Choosing N-representability conditions beyond P, Q and G: 9 electrons in 7 orbitals of CH₂=CH···F···NHCH₃ with F 1.74 Å from C2 and 1.69 Å from N

The reacting complex CH₂=CH···F···NHCH₃, with F 1.74 Å from C2 and 1.69 Å from N, in a straight line. Bond lengths in Å: C2–H4 1.08. We keep 9 electrons in 7 localized ROHF/6-31G orbitals of the doublet, and freeze the other 32. Filled in the mean field: 1 = σ(F–C2), 2 = σ(C2–H4), 3 = p(F), 4 = p′(F). Half filled: 5 = p(N). Empty: 6 = σ*(F–C2), 7 = σ*(C2–H4).

H = Σ h_pq E_pq + ½ Σ (pq|rs)(E_pq E_rs − δ_qr E_ps), where E_pq = a_p†a_q + b_p†b_q, and a and b annihilate up and down electrons. Our bounds are for this finite model, defined by these rounded integrals, with h_pq = h_qp, (pq|rs) = (qp|rs) = (rs|pq) and all others zero. Repulsion integrals under 15 were replaced by their mean field. All energies are in millihartree.
h11 = −4877, h22 = −3267, h33 = −5198, h44 = −5201, h55 = −2677, h66 = −3784, h77 = −2318, h12 = −87, h13 = 1, h14 = 8, h15 = −183, h16 = −938, h17 = 133, h23 = 18, h24 = −16, h25 = −36, h26 = 159, h27 = −301, h35 = −1, h37 = −63, h45 = 14, h47 = 58, h56 = 208, h57 = −54, h67 = 271
(11|11) = 666, (11|22) = 317, (11|33) = 666, (11|44) = 667, (11|55) = 331, (11|66) = 566, (11|77) = 312, (22|22) = 702, (22|33) = 248, (22|44) = 247, (22|55) = 184, (22|66) = 409, (22|77) = 648, (33|33) = 895, (33|44) = 808, (33|55) = 335, (33|66) = 526, (33|77) = 246, (44|44) = 898, (44|55) = 335, (44|66) = 526, (44|77) = 246, (55|55) = 570, (55|66) = 305, (55|77) = 182, (66|66) = 576, (66|77) = 400, (77|77) = 649
(13|13) = 35, (14|14) = 35, (15|15) = 44, (16|16) = 176, (26|26) = 27, (27|27) = 158, (34|34) = 44, (36|36) = 18, (46|46) = 18, (56|56) = 69, (67|67) = 25
(11|12) = 21, (11|15) = 44, (11|16) = 150, (11|17) = −28, (11|25) = 15, (11|26) = −30, (11|27) = 60, (11|56) = −24, (11|67) = −27, (22|15) = 62, (22|16) = −82, (22|17) = 29, (22|27) = 18, (22|56) = −87, (22|57) = 27, (33|15) = 24, (33|16) = 233, (33|17) = −36, (33|26) = −25, (33|27) = 35, (33|37) = 23, (33|47) = −18, (33|67) = −34, (44|15) = 25, (44|16) = 233, (44|17) = −36, (44|26) = −24, (44|27) = 35, (44|37) = 20, (44|45) = −16, (44|47) = −21, (44|67) = −34, (55|15) = −82, (55|16) = 26, (55|27) = 22, (55|56) = 105, (55|57) = −19, (55|67) = −15, (66|12) = 19, (66|15) = 59, (66|16) = 39, (66|17) = −17, (66|26) = −20, (66|27) = 98, (66|56) = −62, (77|15) = 60, (77|16) = −77, (77|17) = 27, (77|56) = −84, (77|57) = 26
(12|26) = −15, (12|27) = 19, (13|36) = 23, (14|46) = 23, (15|16) = −15, (15|27) = 18, (15|56) = −49, (16|17) = −20, (16|27) = −31, (16|56) = 45, (16|67) = −21, (26|67) = 20, (27|56) = −29

How cheaply can we bound the energy E of the lowest doublet to within 0.2? The variational 2-RDM (two-electron reduced density matrix) lower bound, or bootstrap, is a semidefinite program. Its unknowns are the one- and two-body moments (expectation values), and it minimizes ⟨H⟩ under conditions that the true state meets. The moments that it finds, the minimizer, need not be those of any state. They can be taken real, and averaged over spin rotations. For an open shell, averaging over rotations makes the program smaller but the bound weaker. We start with the sum rules ⟨N⟩ = 9, ⟨E_pq N⟩ = 9⟨E_pq⟩ and ⟨S²⟩ = ¾, and with ⟨O†O⟩ ≥ 0 for every O that removes two electrons (the P condition), adds two (Q) or moves one (G). At each step we try further conditions, going on to larger ones, up to a limit, if none gains much. We shortlist them by their results, and from that list keep the cheapest that meets the target, or else the cheapest that gains at least two thirds as much as the best.

For orbital 1, say, α1 = a1†a1, β1 = b1†b1, α1′ = 1 − α1, n1 = E11, m1 = 2 − n1, q1 = n1 − 1, S1 is its spin, and z1, s1 and d1 project on zero, single and double occupation. A configuration lists the number of electrons in each orbital. The upper bound comes from a trial state, here the lowest doublet eigenvector, at −22748.371. Its main configurations, with their weights rounded down, are 2222100 93.6%, 1222110 2.2%, 0222120 2.1%, 2022102 0.68%, 2222010 0.47%, 1222020 0.23%. Numbers are computed in floating point unless they are called proved. Proved bounds are rounded outwards. Unproved energies and gains can be off by 1 in their last digit, as we round them so that they add up. Working uses the printed numbers, an expectation value given without working uses the unrounded moments, and a 0 may be a small number rounded.

Step 1. P, Q and G give −22754.382, which leaves a gap of 6.011. We show a few of the moments, rounded, in units of 10⁻⁴. We mostly pick ones that differ a lot from the trial state's, or that a test below depends on.
moment | meaning | trial state | minimizer
z2 | σ(C2–H4) empty | 76 | 94
m1m2 | holes in σ(F–C2) times holes in σ(C2–H4) | 21 | 197
m1n6 | holes in σ(F–C2) times electrons in σ*(F–C2) | 1173 | 1387
m1q5 | holes in σ(F–C2) times excess electrons in p(N) | −12 | 57
m2n6 | holes in σ(C2–H4) times electrons in σ*(F–C2) | 39 | 228
S2·S5 | spin correlation of σ(C2–H4) and p(N) | −1 | 25
E61² | a pair from σ(F–C2) to σ*(F–C2) | −2859 | −3157
Against the trial state, the minimizer changes the terms of H that move no electrons by +10.16. Among the others, it saves most on moving a pair from σ(F–C2) to σ*(F–C2) (−5.24), then an electron from p(N) to σ*(F–C2) (−2.95), then an electron from σ(F–C2) to σ*(F–C2) (−2.01).

Erdahl's T1 condition is ⟨O†O + OO†⟩ ≥ 0 for any sum O of products of three annihilators. The three-body terms cancel. T2 is like T1, but for products of a creator followed by two annihilators. The negative eigenvalues of the whole T1 matrix, over spin orbitals, add up to −1180 in those units, with most weight on products of the orbitals 156 (23%), 267 (16%), 257 (9%) and 116 (6%). Those of T2 add up to −4869, led by 6†56 (11%), 6†16 (8%), 1†27 (6%) and 5†16 (5%).

To find the numbered tests, we scan thousands of simple inequalities at the minimizer, and pick a few that it breaks, favouring short ones with a large estimated gain.

(1) An odd number of electrons in σ(F–C2), p(N) and σ*(F–C2) leaves a net spin. With Y = m1 − q5 − n6 and T = S1 + S5 + S6, Y + 2Tz is odd, so its square is at least 1, and averaging over rotations gives 3Y² + 4T² ≥ 3.
⟨Y²⟩ = ⟨1 + m1 + n6 + 2 z1 − s5 + 2 d6 − 2 m1q5 − 2 m1n6 + 2 q5n6⟩ = 10000 + 794 + 867 + 2(285) − 9865 + 2(344) − 2(57) − 2(1387) + 2(−47) = 72
⟨T²⟩ = ⟨¾ s1 + ¾ s5 + ¾ s6 + 2 S1·S5 + 2 S1·S6 + 2 S5·S6⟩ = ¾(224) + ¾(9865) + ¾(179) + 2(−135) + 2(24) + 2(−76) = 7327
⟨3Y² + 4T² − 3⟩ = 3(72) + 4(7327) − 30000 = −476, which is impossible. The trial state gives 122. Mixing in 476/598 ≈ 80% of the trial state would repair it, so alone it can close at most that much of the gap.

(2) The spin of p(N) can couple to σ(C2–H4) only while that holds one electron, and S2·S5 is −¾ in a singlet and ¼ in a triplet. So S2·S5 ≤ ¼ s2.
⟨¼ s2 − S2·S5⟩ = ¼(22) − 25 = −19.5, which is impossible. The trial state gives 5.9.

T2′ extends T2 by letting each of its two squares add its own single annihilators, on any of the same orbitals, to O. Braces limit O to some orbitals. Three sets in braces give the orbitals for each of O's three factors. Doublet or quartet limits O to that spin.
A condition's cost is its number of Lagrange multipliers: one for an equation or inequality, and r(r + 1)/2 for each spin block with r rows, which makes 3724 for P, Q and G. Its least eigenvalue is that of its matrix at the current minimizer, in the moments' units, with a row for each distinct product of operators. Its gain is the rise in the bound when we add it and solve again.
To search for good orbitals for a type of condition, we estimate the gains of many choices, solve with up to three of the most promising, and list the best. Other candidates may just take the orbitals of a numbered test. In all we solve with 15 conditions, and list 7.
condition | cost | least eigenvalue | gain
(1) alone | 1 | – | 0.195
T1 on {1,5,6} | 37 | −87 | 2.034
(2) for every choice of orbitals | 42 | – | 0.113
quartet T2 on {1,5,6} | 45 | −76 | 0.832
T2′ on {1,2,6}†{5}{5,6} | 159 | −108 | 1.057
T2 on {1,5,6} | 423 | −141 | 2.563
doublet T2 on {1,2,6,7}†{1,5,6}{1,5,6} | 666 | −147 | 2.122
We keep T1 on {1,5,6}, and the gap falls to 3.977.

Step 2.
moment | meaning | trial state | minimizer
z2 | σ(C2–H4) empty | 76 | 93
m2n6 | holes in σ(C2–H4) times electrons in σ*(F–C2) | 39 | 255
S2·S5 | spin correlation of σ(C2–H4) and p(N) | −1 | 20
E61 | an electron from σ(F–C2) to σ*(F–C2) | −385 | −386
E52m1 | an electron from σ(C2–H4) to p(N), times holes in σ(F–C2) | 20 | 208

The negative eigenvalues of T1 add up to −949, led by 267 (14%), 257 (11%), 127 (9%) and 156 (9%). Those of T2 add up to −4279, led by 6†56 (6%), 1†26 (5%), 6†27 (4%) and 5†16 (4%).

(3) This tests the amplitude for moving an electron from p(N) to σ*(C2–H4) with the T2 operators u = b2†a2b5, v = b7†b5a7 and w = b7†a5b5, writing (u,v) for ⟨u†v + vu†⟩.
(u,u) = ⟨α2β2′β5 + α2′β2β5′⟩ = ⟨½ m2 − z2 − ⅔ S2·S5⟩ = ½(209) − 93 − ⅔(20) ≈ −1.8, which is already impossible
(v,v) = ⟨β5α7β7′ + β5′α7′β7⟩ = ⟨½ n7 − d7 − ⅔ S5·S7⟩ = ½(207) − 81 − ⅔(16) ≈ 11.8
(w,w) = ⟨α5β5β7′ + α5′β5′β7⟩ = ⟨½ + ½ q5 − ½ s5 − ½ q5n7⟩ = 5000 + ½(−59) − ½(9881) − ½(9) = 25.5
(u,v) = ⟨a2†b7†b2a7⟩ = ⟨−⅔ S2·S7⟩ = −⅔(−12) = 8
(u,w) = ⟨−a2†b7†b2a5⟩ = ⟨⅙ E75m2 − ⅓ E72E25⟩ = ⅙(7) − ⅓(−18) ≈ 7.2
(v,w) = ⟨−a7†a5β5 + a7†a5β7⟩ = ⟨−½ E75 + ½ E75n7 + ½ E75m5⟩ = −½(153) + ½(−1) + ½(116) = −19
For O = 2u − 2v − w, (O,O) = 4(−1.8) + 4(11.8) + 25.5 − 8(8) − 4(7.2) + 4(−19) ≈ −103, which is impossible. The trial state gives 42.

(4) Let T = S2 + S7, the spin of σ(C2–H4) and σ*(C2–H4), and R = S − T. They must couple to spin ½, so T·S = ½(S² + T² − R²) is 0 if T² = 0, and otherwise has these ranges: T² = ¾, −¼ to ¾; T² = 2, −½ to 1. So T² − T·S ≥ 0.
⟨T·R⟩ = ⟨S1·S2 + S2·S3 + S2·S4 + S2·S5 + S2·S6 + S1·S7 + S3·S7 + S4·S7 + S5·S7 + S6·S7⟩ = 5 + 0 + 0 + 20 + 9 + 3 + 1 + 0 + 16 + (−15) = 39
With T·S = T² + T·R, ⟨T² − T·S⟩ = ⟨−T·R⟩ = −39, which is impossible. The trial state gives 9.5. So alone it can close at most 39/48.5 ≈ 80% of the gap.

(5) This tests the amplitude for moving an electron from σ(C2–H4) to p(N) with the T2′ operators u = E52a7, v = E57a2 and w = m1a7.
(u,u) = ⟨½ m2 + ½ n7 + ½ m2q5 − ½ m2n7 − ½ q5n7 − 2 S2·S5⟩ = ½(209) + ½(207) + ½(29) − ½(363) − ½(9) − 2(20) = −3.5, which is already impossible
(v,v) = ⟨½ m2 + ½ n7 + ½ m2q5 − ½ m2n7 − ½ q5n7 − 2 S5·S7⟩ = ½(209) + ½(207) + ½(29) − ½(363) − ½(9) − 2(16) = 4.5
(w,w) = ⟨m1 + 2 z1⟩ = 751 + 2(247) = 1245
(u,v) = ⟨−¼ m2 − ¼ n7 − ¼ m2q5 + ¼ m2n7 + ¼ q5n7 + S2·S5 − S2·S7 + S5·S7⟩ = −¼(209) − ¼(207) − ¼(29) + ¼(363) + ¼(9) + 20 − (−12) + 16 = 29.75
(u,w) = ⟨E52m1⟩ = 208
(v,w) = ⟨−½ E52m1⟩ = −½(208) = −104
For O = 5u − 3v − w, (O,O) = 25(−3.5) + 9(4.5) + 1245 − 30(29.75) − 10(208) + 6(−104) = −2398.5, which is impossible. The trial state gives 1796.

We solve with 17 conditions, and list 10.
condition | cost | least eigenvalue | gain
(4) alone | 1 | – | 0.310
(3) with any coefficients | 6 | −13 | 0.109
(4) for every choice of orbitals | 21 | – | 0.339
T2′ on {2,7}†{5}{2,5,7} | 146 | −37 | 0.200
T2′ on {1,5}†{7}{1,2} | 146 | −29 | 0.198
(3) for every choice of orbitals | 210 | – | 0.086
T1 on {2,5,6,7} | 220 | −43 | 1.083
T2 on {1,5,6} | 423 | −29 | 0.890
doublet T2 on {1,2,5}†{2,7}{1,2,6} | 561 | −42 | 0.660
quartet T1 | 630 | −25 | 0.484
We keep T1 on {2,5,6,7}, and the gap falls to 2.894.

Step 3.
moment | meaning | trial state | minimizer
m1m2 | holes in σ(F–C2) times holes in σ(C2–H4) | 21 | 135
m2n6 | holes in σ(C2–H4) times electrons in σ*(F–C2) | 39 | 171
S1·S2 | spin correlation of σ(F–C2) and σ(C2–H4) | 0 | 14
E61 | an electron from σ(F–C2) to σ*(F–C2) | −385 | −392
E52m1 | an electron from σ(C2–H4) to p(N), times holes in σ(F–C2) | 20 | 169

The negative eigenvalues of T1 add up to −530, led by 257 (13%), 127 (12%), 267 (12%) and 156 (10%). Those of T2 add up to −2196, led by 5†16 (7%), 1†15 (6%), 6†56 (5%) and 1†27 (5%).

(6) This tests the amplitude for moving an electron from σ(C2–H4) to p(N) with the T2′ operators u = b2†b1a2, v = b7†b1a7, w = b2†b1a5 and x = β1′a2.
(u,u) = ⟨β1α2β2′ + β1′α2′β2⟩ = ⟨½ m2 − z2 − ⅔ S1·S2⟩ = 6
(v,v) = ⟨β1α7β7′ + β1′α7′β7⟩ = ⟨½ n7 − d7 − ⅔ S1·S7⟩ = 16
(w,w) = ⟨β1β2′α5 + β1′β2α5′⟩ = ⟨¼ m1 + ¼ m2 − ¼ m1m2 − ¼ m1q5 + ¼ m2q5 − ⅓ S1·S2 − ⅓ S1·S5 + ⅓ S2·S5⟩ = 256
(x,x) = ⟨β1′α2 + β1′α2′⟩ = ⟨½ m1⟩ = 375
(u,v) = ⟨−a2†b7†b2a7⟩ = ⟨⅔ S2·S7⟩ = −9
(u,w) = ⟨−a5†a2β1′ + a5†a2β2′⟩ = ⟨½ E52m2 − ⅓ E52m1 + ⅙ E51E12⟩ = −41
(u,x) = ⟨b2†b1 − b2†b1α2′⟩ = ⟨½ E21 − ½ m2E21⟩ = 30
(v,w) = ⟨−a5†b7†b2a7⟩ = ⟨−⅙ E52n7 − ⅓ E72E57⟩ = −4
(v,x) = ⟨a2†b7†b1a7⟩ = ⟨⅙ E21n7 + ⅓ E71E27⟩ = 3
(w,x) = ⟨a5†b1†b2a2⟩ = ⟨½ E12E52⟩ = 4
For O = 12u + 6v + 2w − x, (O,O) = 144(6) + 36(16) + 4(256) + 375 + 144(−9) + 48(−41) − 24(30) + 24(−4) − 12(3) − 4(4) = −1293, which is impossible. The trial state gives 1586.

We can ask that a few orbitals have a positive reduced density matrix, with only the electron numbers and spins that the other orbitals can complete. Its higher moments are new unknowns, shared with any other condition on those orbitals. A density matrix has a row for each allowed state. Higher moments are chosen to make the least eigenvalue as large as possible, even where kept conditions share them.
We solve with 22 conditions, and list 11.
condition | cost | least eigenvalue | gain
(6) with any coefficients | 10 | −7.1 | 0.061
T1 on {1,2,7} | 37 | −10 | 0.060
T2′ on {1,2,7}†{1}{2,5,7} | 396 | −17 | 0.121
T2 on {1,5,6} | 423 | −21 | 0.606
quartet T2 on {1,5,6}†{1,5,6,7}{2,5,6,7} | 465 | −25 | 0.637
T2′ on {1,5,6}†{1,6}{1,5,6} | 510 | −21 | 0.589
quartet T1 | 630 | −19 | 0.306
doublet T2 on {1,2,5,6}†{1,5,6}{1,5,6} | 666 | −25 | 0.431
density matrix of {1,2,5,6} | 847 | −1.3 | 1.556
T1 on {1,2,5,6,7} | 875 | −40 | 1.390
doublet T2 on {1,2,5,6}†{1,2,5}{1,5,6} | 1596 | −36 | 0.589
We keep the density matrix of {1,2,5,6}, and the gap falls to 1.338.

Step 4.
moment | meaning | trial state | minimizer
m1m2 | holes in σ(F–C2) times holes in σ(C2–H4) | 21 | 54
m2n6 | holes in σ(C2–H4) times electrons in σ*(F–C2) | 39 | 76
n6n7 | electrons in σ*(F–C2) times electrons in σ*(C2–H4) | 36 | 73
E61 | an electron from σ(F–C2) to σ*(F–C2) | −385 | −389
E72E65 | electrons from σ(C2–H4) to σ*(C2–H4) and from p(N) to σ*(F–C2) | 352 | 472
Against the trial state, the minimizer changes the terms of H that move no electrons by +2.80. Among the others, it saves most on moving two electrons from σ(C2–H4) and p(N) to σ*(F–C2) and σ*(C2–H4) (−0.70), then an electron from σ(F–C2) to σ*(F–C2) (−0.47), then an electron from σ(C2–H4) to σ*(C2–H4) (−0.37).

The negative eigenvalues of T1 add up to −214, led by 267 (13%), 156 (12%), 167 (9%) and 257 (9%). Those of T2 add up to −791, led by 1†27 (7%), 6†27 (6%), 5†16 (5%) and 1†15 (4%).

We solve with 21 conditions, and list 8.
condition | cost | least eigenvalue | gain
quartet T1 on {1,2,4,5,6,7} | 210 | −6.2 | 0.059
T1 on {1,2,6,7} | 220 | −7.6 | 0.115
T2′ on {2,7}†{2,7}{1,5,7} | 520 | −1.0 | 0.007
quartet T2 on {1,2,5,6,7} | 1275 | −13 | 0.294
doublet T2 on {2,5,6,7}†{1,5,6}{2,5,6} | 1596 | −6.6 | 0.087
T1 on {1,5,6,7}{1,2,4,6,7}{2,4,5,6,7} | 2556 | −17 | 0.604
T1 on {1,2,4,5,6,7} | 2695 | −17 | 0.611
T2′ on {1,2,5,6,7}†{1,2,6}{1,2,6,7} | 4120 | −22 | 0.570
We keep T1 on {1,5,6,7}{1,2,4,6,7}{2,4,5,6,7}, and the gap falls to 0.734.

Step 5. The unit is now 10⁻⁵.
moment | meaning | trial state | minimizer
m3 | holes in p(F) | 25 | 99
q5 | excess electrons in p(N) | −678 | −576
z3 | p(F) empty | 12 | 34
S3·S5 | spin correlation of p(F) and p(N) | 0 | 19
E72E65 | electrons from σ(C2–H4) to σ*(C2–H4) and from p(N) to σ*(F–C2) | 3515 | 4118

The negative eigenvalues of T1 add up to −292, led by 237 (25%), 166 (10%), 267 (9%) and 367 (8%). Those of T2 add up to −2219, led by 6†27 (6%), 7†27 (4%), 2†37 (4%) and 1†27 (4%).

(7) The spin of p(N) can couple to p(F) only while that holds one electron. So S3·S5 ≤ ¼ s3.
⟨¼ s3 − S3·S5⟩ = ¼(31) − 19 = −11.25, which is impossible. The trial state gives 0.5.

We solve with 12 conditions, and list 8.
condition | cost | least eigenvalue | gain
density matrix of {3,5} | 15 | −6.6 | 0.006
(7) for every choice of orbitals | 42 | – | 0.007
T1 on {1,2,3,6,7} | 875 | −18 | 0.010
T2 on {2,5,6,7} | 2380 | −16 | 0.026
T1 on {3,5,6,7}{1,2,3,6,7}{1,2,5,6,7} | 2556 | −24 | 0.024
T1 on {1,2,4,5,6,7} | 2695 | −2.6 | 0.007
all of T1 | 6958 | −26 | 0.080
T2′ on {1,2,5,6,7} | 10455 | −139 | 0.563
The last addition has cut the gain of T1 on {1,2,4,5,6,7} from 0.611 to 0.007. We keep T2′ on {1,2,5,6,7}, and the gap falls to 0.171.

These five additions cost 14115, and meet the target. Leaving out each addition in turn would lose 0.000, 0.000, 0.003, 0.010 and 0.563. So T1 on {1,5,6,7}{1,2,4,6,7}{2,4,5,6,7}, the costliest that the target can spare, could now be dropped, which would save 2556 and leave a gap of 0.181. For comparison, P, Q and G would leave 1.247 with all of T1 at a cost of 6958, or 0.094 with all of T2′ at a cost of 74781.

For the member of the multiplet with Sz = S, which S₊ annihilates, instead of the average over rotations, P, Q and G alone would cost 10675 and leave an energy gap of 1.356.

For the conditions that we kept, the Lagrange multipliers write H as a constant plus terms with nonnegative expectation values (a sum-of-squares certificate, too long to print). Rounding them and the trial state, checking in exact arithmetic and rounding the result outwards proves −22748.542 ≤ E ≤ −22748.370.
Evaluating the certificate in the trial state shows where the remaining gap is, rounded so as to add up: 0.010 in P, 0.017 in Q, 0.047 in G, 0.009 in the density matrix of {1,2,5,6}, 0.010 in T1 on {1,5,6,7}{1,2,4,6,7}{2,4,5,6,7} and 0.078 in T2′ on {1,2,5,6,7}. The other conditions have under 0.001 each.